Bazley's bounds for two particles in a two-dimensional trap, with Lorentzian repulsion

Two particles in ℝ² have H = ½(p₁² + p₂² + r₁² + r₂²) + V in oscillator units, with V = 2/(0.25 + r²) at distance r. E is the lowest level with relative angular momentum 2 (as for bosons) and an unexcited centre of mass.

Bounds are rounded outwards (lower ones down, upper ones up). Gaps and other percentages come from the printed numbers.

Write the state as f(r) times the free r² exp(−r²/4). On f, H = 4 + K + V, and means ⟨…⟩ have the weight r⁵ exp(−r²/2). Here Krᵏ = k rᵏ − k(k + 4) rᵏ⁻², so Kr² = −12 + 2r² and Kr⁴ = −32r² + 4r⁴. ⟨Krᵏ⟩ = 0 gives ⟨r²⟩ = 6, ⟨r⁴⟩ = 48, ⟨r⁶⟩ = 480, ⟨r⁸⟩ = 5760 and ⟨r¹⁰⟩ = 80640.

K has eigenfunctions f₀ = 1, f₁ = 1 − (1/6)r² and f₂ = 1 − (1/3)r² + (1/48)r⁴, at 0, 2 and 4, and ⟨f₁²⟩ = ⟨1 − (1/3)r² + (1/36)r⁴⟩ = 1 − 2 + 4/3 = 1/3 and ⟨f₂²⟩ = ⟨1 − (2/3)r² + (11/72)r⁴ − (1/72)r⁶ + (1/2304)r⁸⟩ = 1 − 4 + 22/3 − 20/3 + 5/2 = 1/6. If P projects on the first n, Schwarz's inequality gives Bazley's V ≥ P(PV⁻¹P)⁻¹P. K plus this smaller operator is an n × n matrix with all other levels untouched, so its levels are lower bounds. V⁻¹ = (0.25 + r²)/2 needs
⟨f₀|0.25 + r²|f₀⟩ = ⟨1/4 + r²⟩ = 1/4 + 6 = 25/4
⟨f₀|0.25 + r²|f₁⟩ = ⟨1/4 + (23/24)r² − (1/6)r⁴⟩ = 1/4 + 23/4 − 8 = −2
⟨f₁|0.25 + r²|f₁⟩ = ⟨1/4 + (11/12)r² − (47/144)r⁴ + (1/36)r⁶⟩ = 1/4 + 11/2 − 47/3 + 40/3 = 41/12
⟨f₀|0.25 + r²|f₂⟩ = ⟨1/4 + (11/12)r² − (21/64)r⁴ + (1/48)r⁶⟩ = 1/4 + 11/2 − 63/4 + 10 = 0
⟨f₁|0.25 + r²|f₂⟩ = ⟨1/4 + (7/8)r² − (277/576)r⁴ + (29/384)r⁶ − (1/288)r⁸⟩ = 1/4 + 21/4 − 277/12 + 145/4 − 20 = −4/3
⟨f₂|0.25 + r²|f₂⟩ = ⟨1/4 + (5/6)r² − (181/288)r⁴ + (43/288)r⁶ − (127/9216)r⁸ + (1/2304)r¹⁰⟩ = 19/8.
Normalized, V⁻¹ ≈ [[3.125, −1.732, 0], [−1.732, 5.125, −2.828], [0, −2.828, 7.125]], which is inverted before rounding.
n = 1 gives the level 2/(25/4) ≈ 0.320 < 2, so E − 4 ≥ 0.320.
For n = 2, inverting and adding K gives [[0.394, 0.133], [0.133, 2.240]], with lowest eigenvalue 1.317 − √(0.923² + 0.133²) ≈ 0.384 < 4, so E − 4 ≥ 0.384.
For n = 3, inverting and adding K gives [[0.421, 0.182, 0.072], [0.182, 2.329, 0.130], [0.072, 0.130, 4.192]], with lowest eigenvalue 0.403 < 6, so E − 4 ≥ 0.402.

Rayleigh–Ritz in the same functions gives upper bounds. Here are the bounds on E − 4, with gaps relative to V's shift of this level, about 0.418.
n | lower | upper | gap
1 | 0.320 | 0.452 | 32%
2 | 0.384 | 0.424 | 9.6%
4 | 0.4100 | 0.4190 | 2.2%
8 | 0.4167 | 0.4183 | 0.38%
16 | 0.41801 | 0.41817 | 0.038%
32 | 0.4181513 | 0.4181607 | 0.0022%
The last step divides the gap by 0.038/0.0022 ≈ 17, and 97% of the rest is the lower bound's, measured from the middle of the final enclosure. Inner projections and Rayleigh–Ritz on 16 powers of r, odd ones included (0.13 s), give 0.418160384 ≤ E − 4 ≤ 0.418160417. Altogether 4.418160384 ≤ E ≤ 4.418160417.